# A lower bound for every wave function made of electron pairs in fixed orbitals: two C–N π bonds and one C–S σ bond of the thiocyanate ion

The thiocyanate ion (CNS⁻, SMILES N#C[S-]). It lies along z. Bond lengths in Å: N–C 1.16; C–S 1.62. We keep 6 electrons in 6 localized RHF/6-31G* orbitals, and freeze the other 24. Filled in the mean field: 1 = σ(C–S), 2 = πx(N–C), 3 = πy(N–C). Empty: 4 = πx*(N–C), 5 = πy*(N–C), 6 = σ*(C–S). Only h_pp and the Coulomb and exchange integrals are kept, as no others matter below.

H = Σ h_pq E_pq + ½ Σ (pq|rs) (E_pq E_rs − δ_qr E_ps), where E_pq = a†_p↑ a_q↑ + a†_p↓ a_q↓. It is defined by these rounded integrals, in units of 5 millihartree, with h_pq = h_qp and (pq|rs) = (qp|rs) = (rs|pq). Any others are zero.
h11 = −556, h22 = −491, h33 = −491, h44 = −419, h55 = −419, h66 = −313
(11|11) = 139, (11|22) = 73, (11|33) = 73, (11|44) = 86, (11|55) = 86, (11|66) = 114, (22|22) = 107, (22|33) = 98, (22|44) = 101, (22|55) = 94, (22|66) = 64, (33|33) = 107, (33|44) = 94, (33|55) = 101, (33|66) = 64, (44|44) = 105, (44|55) = 97, (44|66) = 77, (55|55) = 105, (55|66) = 77, (66|66) = 106
(12|12) = 3, (13|13) = 3, (14|14) = 6, (15|15) = 6, (16|16) = 24, (23|23) = 4, (24|24) = 28, (25|25) = 3, (26|26) = 2, (34|34) = 3, (35|35) = 28, (36|36) = 2, (45|45) = 4, (46|46) = 5, (56|56) = 5

Proved bounds are rounded outwards, the gaps between them come from the printed numbers, and a number after “at most” is rounded up. Means, estimates and other approximate numbers below are rounded one at a time, so a list of them can miss its exact total in the last digit, and one that shows as zero may just be small.

Let E be the lowest energy of 6 electrons among states in which each of these orbitals is either empty or doubly occupied (seniority zero). They include perfect pairing, the antisymmetrized geminal power and pair coupled cluster in these orbitals, so a lower bound on E limits the expectation value of H in any of those wave functions.

## Pairs as hard-core bosons

Let b_p = a_p↓ a_p↑ and N_p = b_p†b_p, which is 0 or 1. The b of different orbitals commute, and b_p b_p† = 1 − N_p. On these states
H = Σ_p (2 h_pp + (pp|pp)) N_p + Σ_{p<q} (4 (pp|qq) − 2 K_pq) N_p N_q + Σ_{p<q} K_pq (b_p†b_q + b_q†b_p),
with K_pq = (pq|pq). Count departures from the mean-field state Φ by x_i = 1 − N_i for its filled orbitals and x_a = N_a for its empty ones. Then the first two sums are
D = −1767 + 401 x1 + 205 x2 + 205 x3 + 317 x4 + 317 x5 + 392 x6 + 286 x1x2 + 286 x1x3 − 332 x1x4 − 332 x1x5 − 408 x1x6 + 384 x2x3 − 348 x2x4 − 370 x2x5 − 252 x2x6 − 370 x3x4 − 348 x3x5 − 252 x3x6 + 380 x4x5 + 298 x4x6 + 298 x5x6

## A trial state

Moving a pair from i to a raises D by some Δ. If that were the only excitation, it would have the amplitude −t, with t = K/(Δ/2 + √(Δ²/4 + K²)), and would lower the energy by K t. These are the main ones.

| i → a | K | Δ | t | K t |
| --- | --- | --- | --- | --- |
| 1 → 4 | 6 | 386 | 0.0155 | 0.09 |
| 1 → 5 | 6 | 386 | 0.0155 | 0.09 |
| 1 → 6 | 24 | 385 | 0.062 | 1.49 |
| 2 → 4 | 28 | 174 | 0.15696 | 4.39 |
| 2 → 5 | 3 | 152 | 0.020 | 0.06 |
| 2 → 6 | 2 | 345 | 0.006 | 0.01 |
| 3 → 4 | 3 | 152 | 0.020 | 0.06 |
| 3 → 5 | 28 | 174 | 0.15696 | 4.39 |
| 3 → 6 | 2 | 345 | 0.006 | 0.01 |

Tuning the amplitudes numerically for the lowest energy gives
ψ = exp(−0.01 b4†b1 − 0.01 b5†b1 − 0.06 b6†b1 − 0.16 b4†b2 − 0.01 b5†b2 − 0.01 b4†b3 − 0.16 b5†b3) Φ.
Summing exactly over its 16 configurations gives ⟨x⟩ ≈ (0.004, 0.025, 0.025, 0.025, 0.025, 0.004). D has the mean −1756.814 and the hops −20.609, both rounded up, so E ≤ −1777.42.

## A nearly linear bound on D

The squares will need a positive multiple of each x, so first get rid of most of D's products. They are large, but they are nearly those of the square of the total charge. With y_i = −x_i and y_a = x_a, the sum Σ y is zero, so we may subtract (Σ λ_p y_p)(Σ y). That takes λ_p + λ_q from the coefficient of each y_p y_q, and λ_p from that of x_p, as x² = x. If every y_p y_q had the same coefficient, taking each λ to be half of it would remove them all. In general we tune the λ numerically for the best final bound, together with the bounds on the products that remain. That tuning allows the square of any combination of the b, or of the b†, and not only the simpler squares in the next section. Tuning the λ, with general squares and nothing rounded, reaches a lower bound of about −1777.87 (computed, not proved). With
λ = (142, 180, 180, 190, 190, 108),
D = −1767 + 259 x1 + 25 x2 + 25 x3 + 127 x4 + 127 x5 + 284 x6 − 36 x1x2 − 36 x1x3 − 158 x1x6 + 24 x2x3 + 22 x2x4 + 36 x2x6 + 22 x3x5 + 36 x3x6
Keep each positive product k_ia x_i x_a whose filled and empty orbitals are joined by a hop, and drop the other positive products. Bound each negative one by its own x, using x_p (1 − x_q) ≥ 0:
−36 x1x2 ≥ −36 x1, −36 x1x3 ≥ −36 x1, −158 x1x6 ≥ −158 x6
That leaves
D ≥ −1767 + 187 x1 + 25 x2 + 25 x3 + 127 x4 + 127 x5 + 126 x6 + 22 x2x4 + 36 x2x6 + 22 x3x5 + 36 x3x6

## Squares that vanish to first order

To first order in its amplitudes, a state like ψ is annihilated by B_i = b_i† + Σ_a t_ia b_a† and by B_a = b_a + Σ_i t_ia b_i. Subtract Σ z_p B_p†B_p from H. Subtract the square of b_i†b_a + t_ia too, with the weight k_ia, which uses up a kept product and costs k_ia t_ia². That removes the hop between i and a exactly if t_ia = K_ia/(z_i + z_a + k_ia). The squares of the B also contain z_p x_p + r_p (1 − x_p), where r_p = Σ_q z_q t_pq², which we round up, and the r are what lowers the bound. A hop c between two filled or two empty orbitals becomes a square when |c| (x_p + x_q) is added, so that is taken from the x too. The z should be as large as all this allows. Subtracting μ Σ y trades the filled orbitals' coefficients against the empty ones'. The numerically tuned value μ = 49 leaves room for
z = (231.1, 69.9, 69.9, 72.2, 72.2, 69.4)
B1 = b1† + (6/303.3) b4† + (6/303.3) b5† + (24/300.5) b6†
B2 = b2† + (28/164.1) b4† + (3/142.1) b5† + (2/175.3) b6†
B3 = b3† + (3/142.1) b4† + (28/164.1) b5† + (2/175.3) b6†
B4 = b4 + (6/303.3) b1 + (28/164.1) b2 + (3/142.1) b3
B5 = b5 + (6/303.3) b1 + (3/142.1) b2 + (28/164.1) b3
B6 = b6 + (24/300.5) b1 + (2/175.3) b2 + (2/175.3) b3

The squares' cross terms also change the hops between two filled or two empty orbitals, to c = K_pq − Σ_s z_s t_ps t_qs. The table below adds up their unrounded sizes for each orbital, and rounds up. The c are about
2.66 for 1–2, 2.66 for 1–3, 3.47 for 2–3, 3.41 for 4–5, 4.48 for 4–6, 4.48 for 5–6

| orbital | coefficient of x, with μ | z | r | sizes of its leftover hops | what is left |
| --- | --- | --- | --- | --- | --- |
| 1 | 236 | 231.1 | 0.5 | 5.33 | 0.07 |
| 2 | 74 | 69.9 | 2.144 | 6.14 | 0.104 |
| 3 | 74 | 69.9 | 2.144 | 6.14 | 0.104 |
| 4 | 78 | 72.2 | 2.157 | 7.89 | 0.067 |
| 5 | 78 | 72.2 | 2.157 | 7.89 | 0.067 |
| 6 | 77 | 69.4 | 1.493 | 8.97 | 0.123 |

No leftover is negative. The terms k t² add up to at most 1.291. Hence E ≥ −1767 − 0.5 − 2.144 − 2.144 − 2.157 − 2.157 − 1.493 − 1.291 = −1778.886.

The lower bound is at most 1.47 below the upper bound. Evaluating each nonnegative part in ψ shows where that slack lies.

| part | slack |
| --- | --- |
| the squares for the filled orbitals | 0.19 |
| the squares for the empty orbitals | 0.10 |
| the squares for the leftover hops | 0.83 |
| the squares of the b_i†b_a + t | 0.05 |
| the products that were dropped or bounded | 0.28 |
| the leftover terms in x, and rounding | 0.01 |
| rounding of the total and of the rows above | 0.01 |

## Putting the other hops to work

A hop K between two filled or two empty orbitals was paid for by the plain square of b_p + b_q or its adjoint, which doesn't vanish on ψ. Use the square of B_p + B_q instead. It pays for part of the main hops as well, and should win back up to about K Σ_s (t_ps + t_qs)².

| hop | K | estimated gain |
| --- | --- | --- |
| 1–2 | 3 | 0.14 |
| 1–3 | 3 | 0.14 |
| 2–3 | 4 | 0.30 |
| 4–5 | 4 | 0.30 |
| 4–6 | 5 | 0.22 |
| 5–6 | 5 | 0.22 |

Do this for 1–2, 1–3, 2–3, 4–5, 4–6 and 5–6. So subtract Σ Z_pq B_p†B_q, where the matrix Z has z on its diagonal and these K off it, and is positive definite. The amplitudes must now solve Σ_j Z_ij t_ja + Σ_b t_ib Z_ba + k_ia t_ia = K_ia, and r_p = Σ t_pq Z_qs t_sp. With μ = 50, take
z = (236.8, 76.2, 76.2, 78.1, 78.1, 76.5)
B1 = b1† + 0.016 b4† + 0.016 b5† + 0.076 b6†
B2 = b2† + 0.1579 b4† + 0.0108 b5† + 0.0048 b6†
B3 = b3† + 0.0108 b4† + 0.1579 b5† + 0.0048 b6†
B4 = b4 + 0.016 b1 + 0.1579 b2 + 0.0108 b3
B5 = b5 + 0.016 b1 + 0.0108 b2 + 0.1579 b3
B6 = b6 + 0.076 b1 + 0.0048 b2 + 0.0048 b3

The squares' cross terms also change the hops between two filled or two empty orbitals, to c = K_pq − Z_pq − Σ t_ps Z_su t_uq. The table below adds up their unrounded sizes for each orbital, and rounds up. The c are about
−0.31 for 1–2, −0.31 for 1–3, −0.38 for 2–3, −0.44 for 4–5, −0.39 for 4–6, −0.39 for 5–6

| orbital | coefficient of x, with μ | z | r | sizes of its leftover hops | what is left |
| --- | --- | --- | --- | --- | --- |
| 1 | 237 | 236.8 | 0.509 | 0.63 | 0.079 |
| 2 | 75 | 76.2 | 1.98 | 0.7 | 0.08 |
| 3 | 75 | 76.2 | 1.98 | 0.7 | 0.08 |
| 4 | 77 | 78.1 | 2 | 0.83 | 0.07 |
| 5 | 77 | 78.1 | 2 | 0.83 | 0.07 |
| 6 | 76 | 76.5 | 1.376 | 0.79 | 0.086 |

No leftover is negative. Rounding the amplitudes leaves hops between filled and empty orbitals whose sizes add up to at most 0.042. The terms k t² add up to at most 1.099. Hence E ≥ −1767 − 0.509 − 1.98 − 1.98 − 2 − 2 − 1.376 − 0.042 − 1.099 = −1777.986.

The lower bound is at most 0.57 below the upper bound. Evaluating each nonnegative part in ψ shows where that slack lies.

| part | slack |
| --- | --- |
| the squares for the filled orbitals | 0.09 |
| the squares for the empty orbitals | 0.04 |
| the squares for the leftover hops | 0.07 |
| the squares of the b_i†b_a + t | 0.04 |
| the products that were dropped or bounded | 0.28 |
| the leftover terms in x, and rounding | 0.05 |

## Testing a natural-orbital functional

Piris's functional PNOF7 prescribes the means of x_p x_q and b_p†b_q directly, without a wave function. Pair the orbitals as 1–6, 2–4 and 3–5, and let φ_p = √(⟨x_p⟩(1 − ⟨x_p⟩)). The two orbitals of a pair are excited together, with ⟨b_i†b_a⟩ = −φ_i. Orbitals of different pairs are excited independently, and yet have ⟨b_p†b_q⟩ = −φ_p φ_q. With ⟨x⟩ = 0.006, 0.03 and 0.03 for the pairs, which is near its minimum, and 0 for any other orbital, its energy is about −1778.70. That is below the bound, so no paired state has these means, and some part of the proof must be negative for them.

| part | value for PNOF7 |
| --- | --- |
| the squares for the filled orbitals | −0.69 |
| the squares for the empty orbitals | −0.75 |
| the squares for the leftover hops | 0.18 |
| the squares of the b_i†b_a + t | 0.05 |
| the products that were dropped or bounded | 0.44 |
| the leftover terms in x, and rounding | 0.05 |
| rounding of the total and of the rows above | 0.01 |

## Result

So, rounding outwards, −1777.99 ≤ E ≤ −1777.42 is proved for this Hamiltonian. The window is 0.57 wide (about 2.8 millihartree), against the 10.42 by which the upper bound lies below the mean-field determinant. Diagonalizing in floating point gives E ≈ −1777.45, which isn't part of the proof.

# The same method for 6 electrons in 6 orbitals of the thiocyanate ion with its N–C bond stretched to 1.60 Å

The thiocyanate ion (CNS⁻, SMILES N#C[S-]), with its N–C bond stretched from 1.16 to 1.60 Å. It lies along z. Bond lengths in Å: C–S 1.62. We keep 6 electrons in 6 localized RHF/6-31G* orbitals, and freeze the other 24. Filled in the mean field: 1 = σ(C–S), 2 = πx(N–C), 3 = πy(N–C). Empty: 4 = πx*(N–C–S), 5 = πy*(N–C–S), 6 = σ*(C–S). Only h_pp and the Coulomb and exchange integrals are kept, as no others matter below.

H = Σ h_pq E_pq + ½ Σ (pq|rs) (E_pq E_rs − δ_qr E_ps), where E_pq = a†_p↑ a_q↑ + a†_p↓ a_q↓. It is defined by these rounded integrals, in units of 5 millihartree, with h_pq = h_qp and (pq|rs) = (qp|rs) = (rs|pq). Any others are zero.
h11 = −514, h22 = −416, h33 = −416, h44 = −386, h55 = −386, h66 = −283
(11|11) = 139, (11|22) = 59, (11|33) = 59, (11|44) = 85, (11|55) = 85, (11|66) = 113, (22|22) = 97, (22|33) = 89, (22|44) = 84, (22|55) = 78, (22|66) = 55, (33|33) = 97, (33|44) = 78, (33|55) = 84, (33|66) = 55, (44|44) = 93, (44|55) = 85, (44|66) = 77, (55|55) = 93, (55|66) = 77, (66|66) = 105
(12|12) = 2, (13|13) = 2, (14|14) = 6, (15|15) = 6, (16|16) = 24, (23|23) = 4, (24|24) = 26, (25|25) = 2, (26|26) = 1, (34|34) = 2, (35|35) = 26, (36|36) = 1, (45|45) = 4, (46|46) = 5, (56|56) = 5

Let E be the lowest energy of 6 electrons among states in which each of these orbitals is either empty or doubly occupied (seniority zero).

## Pairs as hard-core bosons

On these states
H = Σ_p (2 h_pp + (pp|pp)) N_p + Σ_{p<q} (4 (pp|qq) − 2 K_pq) N_p N_q + Σ_{p<q} K_pq (b_p†b_q + b_q†b_p),
with K_pq = (pq|pq). Count departures from the mean-field state Φ by x_i = 1 − N_i for its filled orbitals and x_a = N_a for its empty ones. Then the first two sums are
D = −1547 + 425 x1 + 155 x2 + 155 x3 + 241 x4 + 241 x5 + 379 x6 + 232 x1x2 + 232 x1x3 − 328 x1x4 − 328 x1x5 − 404 x1x6 + 348 x2x3 − 284 x2x4 − 308 x2x5 − 218 x2x6 − 308 x3x4 − 284 x3x5 − 218 x3x6 + 332 x4x5 + 298 x4x6 + 298 x5x6

## A trial state

| i → a | K | Δ | t | K t |
| --- | --- | --- | --- | --- |
| 1 → 4 | 6 | 338 | 0.018 | 0.11 |
| 1 → 5 | 6 | 338 | 0.018 | 0.11 |
| 1 → 6 | 24 | 400 | 0.05979 | 1.43 |
| 2 → 4 | 26 | 112 | 0.2208 | 5.74 |
| 2 → 5 | 2 | 88 | 0.023 | 0.05 |
| 2 → 6 | 1 | 316 | 0.003 | 0.00 |
| 3 → 4 | 2 | 88 | 0.023 | 0.05 |
| 3 → 5 | 26 | 112 | 0.2208 | 5.74 |
| 3 → 6 | 1 | 316 | 0.003 | 0.00 |

Tuning the amplitudes numerically for the lowest energy gives
ψ = exp(−0.02 b4†b1 − 0.02 b5†b1 − 0.06 b6†b1 − 0.22 b4†b2 − 0.22 b5†b3) Φ.
Summing exactly over its 12 configurations gives ⟨x⟩ ≈ (0.004, 0.046, 0.046, 0.047, 0.047, 0.004). D has the mean −1534.84 and the hops −25.08, both rounded up, so E ≤ −1559.92.

## A nearly linear bound on D

With y_i = −x_i and y_a = x_a, the sum Σ y is zero, so we may subtract (Σ λ_p y_p)(Σ y). Tuning the λ, with general squares and nothing rounded, reaches a lower bound of about −1561.01 (computed, not proved). With
λ = (90, 142, 142, 166, 166, 132),
D = −1547 + 335 x1 + 13 x2 + 13 x3 + 75 x4 + 75 x5 + 247 x6 − 72 x1x4 − 72 x1x5 − 182 x1x6 + 64 x2x3 + 24 x2x4 + 56 x2x6 + 24 x3x5 + 56 x3x6
Keep each positive product k_ia x_i x_a whose filled and empty orbitals are joined by a hop, and drop the other positive products. Bound each negative one by its own x, using x_p (1 − x_q) ≥ 0:
−72 x1x4 ≥ −72 x1, −72 x1x5 ≥ −72 x1, −182 x1x6 ≥ −182 x6
That leaves
D ≥ −1547 + 191 x1 + 13 x2 + 13 x3 + 75 x4 + 75 x5 + 65 x6 + 24 x2x4 + 56 x2x6 + 24 x3x5 + 56 x3x6

## Squares that vanish to first order

Subtract Σ z_p B_p†B_p from H. Subtract the square of b_i†b_a + t_ia too, with the weight k_ia, which uses up a kept product and costs k_ia t_ia². That removes the hop between i and a exactly if t_ia = K_ia/(z_i + z_a + k_ia). The numerically tuned value μ = 24 leaves room for
z = (211.9, 34.7, 34.7, 45.3, 45.3, 34.1)
B1 = b1† + (6/257.2) b4† + (6/257.2) b5† + (24/246) b6†
B2 = b2† + (26/104) b4† + (2/80) b5† + (1/124.8) b6†
B3 = b3† + (2/80) b4† + (26/104) b5† + (1/124.8) b6†
B4 = b4 + (6/257.2) b1 + (26/104) b2 + (2/80) b3
B5 = b5 + (6/257.2) b1 + (2/80) b2 + (26/104) b3
B6 = b6 + (24/246) b1 + (1/124.8) b2 + (1/124.8) b3

The squares' cross terms also change the hops between two filled or two empty orbitals, to c = K_pq − Σ_s z_s t_ps t_qs. The table below adds up their unrounded sizes for each orbital, and rounds up. The c are about
1.68 for 1–2, 1.68 for 1–3, 3.43 for 2–3, 3.45 for 4–5, 4.44 for 4–6, 4.44 for 5–6

| orbital | coefficient of x, with μ | z | r | sizes of its leftover hops | what is left |
| --- | --- | --- | --- | --- | --- |
| 1 | 215 | 211.9 | 0.374 | 3.37 | 0.104 |
| 2 | 37 | 34.7 | 2.862 | 5.12 | 0.042 |
| 3 | 37 | 34.7 | 2.862 | 5.12 | 0.042 |
| 4 | 51 | 45.3 | 2.306 | 7.9 | 0.106 |
| 5 | 51 | 45.3 | 2.306 | 7.9 | 0.106 |
| 6 | 41 | 34.1 | 2.022 | 8.89 | 0.032 |

No leftover is negative. The terms k t² add up to at most 3.008. Hence E ≥ −1547 − 0.374 − 2.862 − 2.862 − 2.306 − 2.306 − 2.022 − 3.008 = −1562.74.

The lower bound is at most 2.82 below the upper bound.

| part | slack |
| --- | --- |
| the squares for the filled orbitals | 0.41 |
| the squares for the empty orbitals | 0.19 |
| the squares for the leftover hops | 1.30 |
| the squares of the b_i†b_a + t | 0.21 |
| the products that were dropped or bounded | 0.68 |
| the leftover terms in x, and rounding | 0.02 |
| rounding of the total and of the rows above | 0.01 |

## Putting the other hops to work

A hop K between two filled or two empty orbitals was paid for by the plain square of b_p + b_q or its adjoint, which doesn't vanish on ψ. Use the square of B_p + B_q instead.

| hop | K | estimated gain |
| --- | --- | --- |
| 1–2 | 2 | 0.18 |
| 1–3 | 2 | 0.18 |
| 2–3 | 4 | 0.61 |
| 4–5 | 4 | 0.61 |
| 4–6 | 5 | 0.41 |
| 5–6 | 5 | 0.41 |

Do this for 1–2, 1–3, 2–3, 4–5, 4–6 and 5–6. So subtract Σ Z_pq B_p†B_q, where the matrix Z has z on its diagonal and these K off it, and is positive definite. The amplitudes must now solve Σ_j Z_ij t_ja + Σ_b t_ib Z_ba + k_ia t_ia = K_ia, and r_p = Σ t_pq Z_qs t_sp. With μ = 26, take
z = (216.7, 40.9, 40.9, 50.4, 50.4, 40)
B1 = b1† + 0.0187 b4† + 0.0187 b5† + 0.0928 b6†
B2 = b2† + 0.2251 b4† + 0.0019 b5† − 0.0023 b6†
B3 = b3† + 0.0019 b4† + 0.2251 b5† − 0.0023 b6†
B4 = b4 + 0.0187 b1 + 0.2251 b2 + 0.0019 b3
B5 = b5 + 0.0187 b1 + 0.0019 b2 + 0.2251 b3
B6 = b6 + 0.0928 b1 − 0.0023 b2 − 0.0023 b3

The squares' cross terms also change the hops between two filled or two empty orbitals, to c = K_pq − Z_pq − Σ t_ps Z_su t_uq. The table below adds up their unrounded sizes for each orbital, and rounds up. The c are about
−0.33 for 1–2, −0.33 for 1–3, −0.24 for 2–3, −0.33 for 4–5, −0.39 for 4–6, −0.39 for 5–6

| orbital | coefficient of x, with μ | z | r | sizes of its leftover hops | what is left |
| --- | --- | --- | --- | --- | --- |
| 1 | 217 | 216.7 | 0.418 | 0.66 | 0.058 |
| 2 | 39 | 40.9 | 2.553 | 0.57 | 0.083 |
| 3 | 39 | 40.9 | 2.553 | 0.57 | 0.083 |
| 4 | 49 | 50.4 | 2.169 | 0.73 | 0.039 |
| 5 | 49 | 50.4 | 2.169 | 0.73 | 0.039 |
| 6 | 39 | 40 | 1.865 | 0.79 | 0.075 |

No leftover is negative. Rounding the amplitudes leaves hops between filled and empty orbitals whose sizes add up to at most 0.043. The terms k t² add up to at most 2.433. Hence E ≥ −1547 − 0.418 − 2.553 − 2.553 − 2.169 − 2.169 − 1.865 − 0.043 − 2.433 = −1561.203.

The lower bound is at most 1.29 below the upper bound.

| part | slack |
| --- | --- |
| the squares for the filled orbitals | 0.24 |
| the squares for the empty orbitals | 0.05 |
| the squares for the leftover hops | 0.12 |
| the squares of the b_i†b_a + t | 0.13 |
| the products that were dropped or bounded | 0.68 |
| the leftover terms in x, and rounding | 0.05 |
| rounding of the total and of the rows above | 0.02 |

## Testing a natural-orbital functional

Piris's functional PNOF7 prescribes the means of x_p x_q and b_p†b_q directly, without a wave function. Pair the orbitals as 1–6, 2–4 and 3–5, and let φ_p = √(⟨x_p⟩(1 − ⟨x_p⟩)). With ⟨x⟩ = 0.006, 0.056 and 0.056 for the pairs, which is near its minimum, and 0 for any other orbital, its energy is about −1561.75. That is below the bound, so no paired state has these means, and some part of the proof must be negative for them.

| part | value for PNOF7 |
| --- | --- |
| the squares for the filled orbitals | −0.95 |
| the squares for the empty orbitals | −1.13 |
| the squares for the leftover hops | 0.27 |
| the squares of the b_i†b_a + t | 0.20 |
| the products that were dropped or bounded | 1.02 |
| the leftover terms in x, and rounding | 0.06 |
| rounding of the total and of the rows above | −0.02 |

## Result

So, rounding outwards, −1561.21 ≤ E ≤ −1559.92 is proved for this Hamiltonian. The window is 1.29 wide (about 6.5 millihartree), against the 12.92 by which the upper bound lies below the mean-field determinant. Diagonalizing in floating point gives E ≈ −1559.97, which isn't part of the proof.

# The same method for 6 electrons in 6 orbitals of the thiocyanate ion with its N–C bond stretched to 2.75 Å

The thiocyanate ion (CNS⁻, SMILES N#C[S-]), with its N–C bond stretched from 1.16 to 2.75 Å. It lies along z. Bond lengths in Å: C–S 1.62. We keep 6 electrons in 6 localized RHF/6-31G* orbitals, and freeze the other 24. Filled in the mean field: 1 = σ(C–S), 2 = px(N), 3 = py(N). Empty: 4 = πx*(C–S), 5 = πy*(C–S), 6 = σ*(C–S). Only h_pp and the Coulomb and exchange integrals are kept, as no others matter below.

H = Σ h_pq E_pq + ½ Σ (pq|rs) (E_pq E_rs − δ_qr E_ps), where E_pq = a†_p↑ a_q↑ + a†_p↓ a_q↓. It is defined by these rounded integrals, in units of 5 millihartree, with h_pq = h_qp and (pq|rs) = (qp|rs) = (rs|pq). Any others are zero.
h11 = −419, h22 = −394, h33 = −394, h44 = −280, h55 = −280, h66 = −211
(11|11) = 141, (11|22) = 32, (11|33) = 32, (11|44) = 92, (11|55) = 92, (11|66) = 114, (22|22) = 119, (22|33) = 107, (22|44) = 39, (22|55) = 39, (22|66) = 32, (33|33) = 119, (33|44) = 39, (33|55) = 39, (33|66) = 32, (44|44) = 99, (44|55) = 90, (44|66) = 88, (55|55) = 99, (55|66) = 88, (66|66) = 104
(14|14) = 4, (15|15) = 4, (16|16) = 25, (23|23) = 6, (24|24) = 5, (35|35) = 5, (45|45) = 4, (46|46) = 6, (56|56) = 6

Let E be the lowest energy of 6 electrons among states in which each of these orbitals is either empty or doubly occupied (seniority zero).

## Pairs as hard-core bosons

On these states
H = Σ_p (2 h_pp + (pp|pp)) N_p + Σ_{p<q} (4 (pp|qq) − 2 K_pq) N_p N_q + Σ_{p<q} K_pq (b_p†b_q + b_q†b_p),
with K_pq = (pq|pq). Count departures from the mean-field state Φ by x_i = 1 − N_i for its filled orbitals and x_a = N_a for its empty ones. Then the first two sums are
D = −1363 + 441 x1 + 125 x2 + 125 x3 + 201 x4 + 201 x5 + 344 x6 + 128 x1x2 + 128 x1x3 − 360 x1x4 − 360 x1x5 − 406 x1x6 + 416 x2x3 − 146 x2x4 − 156 x2x5 − 128 x2x6 − 156 x3x4 − 146 x3x5 − 128 x3x6 + 352 x4x5 + 340 x4x6 + 340 x5x6

## A trial state

| i → a | K | Δ | t | K t |
| --- | --- | --- | --- | --- |
| 1 → 4 | 4 | 282 | 0.014 | 0.06 |
| 1 → 5 | 4 | 282 | 0.014 | 0.06 |
| 1 → 6 | 25 | 379 | 0.0657 | 1.64 |
| 2 → 4 | 5 | 180 | 0.028 | 0.14 |
| 3 → 5 | 5 | 180 | 0.028 | 0.14 |

Tuning the amplitudes numerically for the lowest energy gives
ψ = exp(−0.01 b4†b1 − 0.01 b5†b1 − 0.07 b6†b1 − 0.03 b4†b2 − 0.03 b5†b3) Φ.
Summing exactly over its 12 configurations gives ⟨x⟩ ≈ (0.005, 0.001, 0.001, 0.001, 0.001, 0.005). D has the mean −1360.77 and the hops −4.22, both rounded up, so E ≤ −1364.99.

## A nearly linear bound on D

With y_i = −x_i and y_a = x_a, the sum Σ y is zero, so we may subtract (Σ λ_p y_p)(Σ y). Tuning the λ, with general squares and nothing rounded, reaches a lower bound of about −1365.07 (computed, not proved). With
λ = (176, −28, −28, 184, 184, 156),
D = −1363 + 265 x1 + 153 x2 + 153 x3 + 17 x4 + 17 x5 + 188 x6 − 20 x1x2 − 20 x1x3 − 74 x1x6 + 472 x2x3 + 10 x2x4 + 10 x3x5 − 16 x4x5
Keep each positive product k_ia x_i x_a whose filled and empty orbitals are joined by a hop, and drop the other positive products. Bound each negative one by its own x, using x_p (1 − x_q) ≥ 0:
−20 x1x2 ≥ −20 x2, −20 x1x3 ≥ −20 x3, −74 x1x6 ≥ −74 x6, −16 x4x5 ≥ −8 x4 − 8 x5
That leaves
D ≥ −1363 + 265 x1 + 133 x2 + 133 x3 + 9 x4 + 9 x5 + 114 x6 + 10 x2x4 + 10 x3x5

## Squares that vanish to first order

Subtract Σ z_p B_p†B_p from H. Subtract the square of b_i†b_a + t_ia too, with the weight k_ia, which uses up a kept product and costs k_ia t_ia². That removes the hop between i and a exactly if t_ia = K_ia/(z_i + z_a + k_ia). The numerically tuned value μ = −64 leaves room for
z = (201.6, 63, 63, 63.3, 63.3, 167.3)
B1 = b1† + (4/264.9) b4† + (4/264.9) b5† + (25/368.9) b6†
B2 = b2† + (5/136.3) b4†
B3 = b3† + (5/136.3) b5†
B4 = b4 + (4/264.9) b1 + (5/136.3) b2
B5 = b5 + (4/264.9) b1 + (5/136.3) b3
B6 = b6 + (25/368.9) b1

The squares' cross terms also change the hops between two filled or two empty orbitals, to c = K_pq − Σ_s z_s t_ps t_qs. The table below adds up their unrounded sizes for each orbital, and rounds up. The c are about
−0.04 for 1–2, −0.04 for 1–3, 6.00 for 2–3, 3.95 for 4–5, 5.79 for 4–6, 5.79 for 5–6

| orbital | coefficient of x, with μ | z | r | sizes of its leftover hops | what is left |
| --- | --- | --- | --- | --- | --- |
| 1 | 201 | 201.6 | 0.798 | 0.08 | 0.118 |
| 2 | 69 | 63 | 0.086 | 6.04 | 0.046 |
| 3 | 69 | 63 | 0.086 | 6.04 | 0.046 |
| 4 | 73 | 63.3 | 0.131 | 9.75 | 0.081 |
| 5 | 73 | 63.3 | 0.131 | 9.75 | 0.081 |
| 6 | 178 | 167.3 | 0.926 | 11.59 | 0.036 |

No leftover is negative. The terms k t² add up to at most 0.027. Hence E ≥ −1363 − 0.798 − 0.086 − 0.086 − 0.131 − 0.131 − 0.926 − 0.027 = −1365.185.

The lower bound is at most 0.20 below the upper bound.

| part | slack |
| --- | --- |
| the squares for the filled orbitals | 0.02 |
| the squares for the empty orbitals | 0.01 |
| the squares for the leftover hops | 0.10 |
| the squares of the b_i†b_a + t | 0.00 |
| the products that were dropped or bounded | 0.05 |
| the leftover terms in x, and rounding | 0.00 |
| rounding of the total and of the rows above | 0.02 |

We also tried paying for the hops 2–3, 4–5, 4–6 and 5–6 with squares of B_p + B_q, for an estimated gain of up to 0.13. But rounding the new amplitudes left small hops that cost about 0.062, and in all the bound rose by only about 0.048, so we stay with the simpler proof.

## Result

So, rounding outwards, −1365.19 ≤ E ≤ −1364.99 is proved for this Hamiltonian. The window is 0.20 wide (about 1.0 millihartree), against the 1.99 by which the upper bound lies below the mean-field determinant. Diagonalizing in floating point gives E ≈ −1365.01, which isn't part of the proof.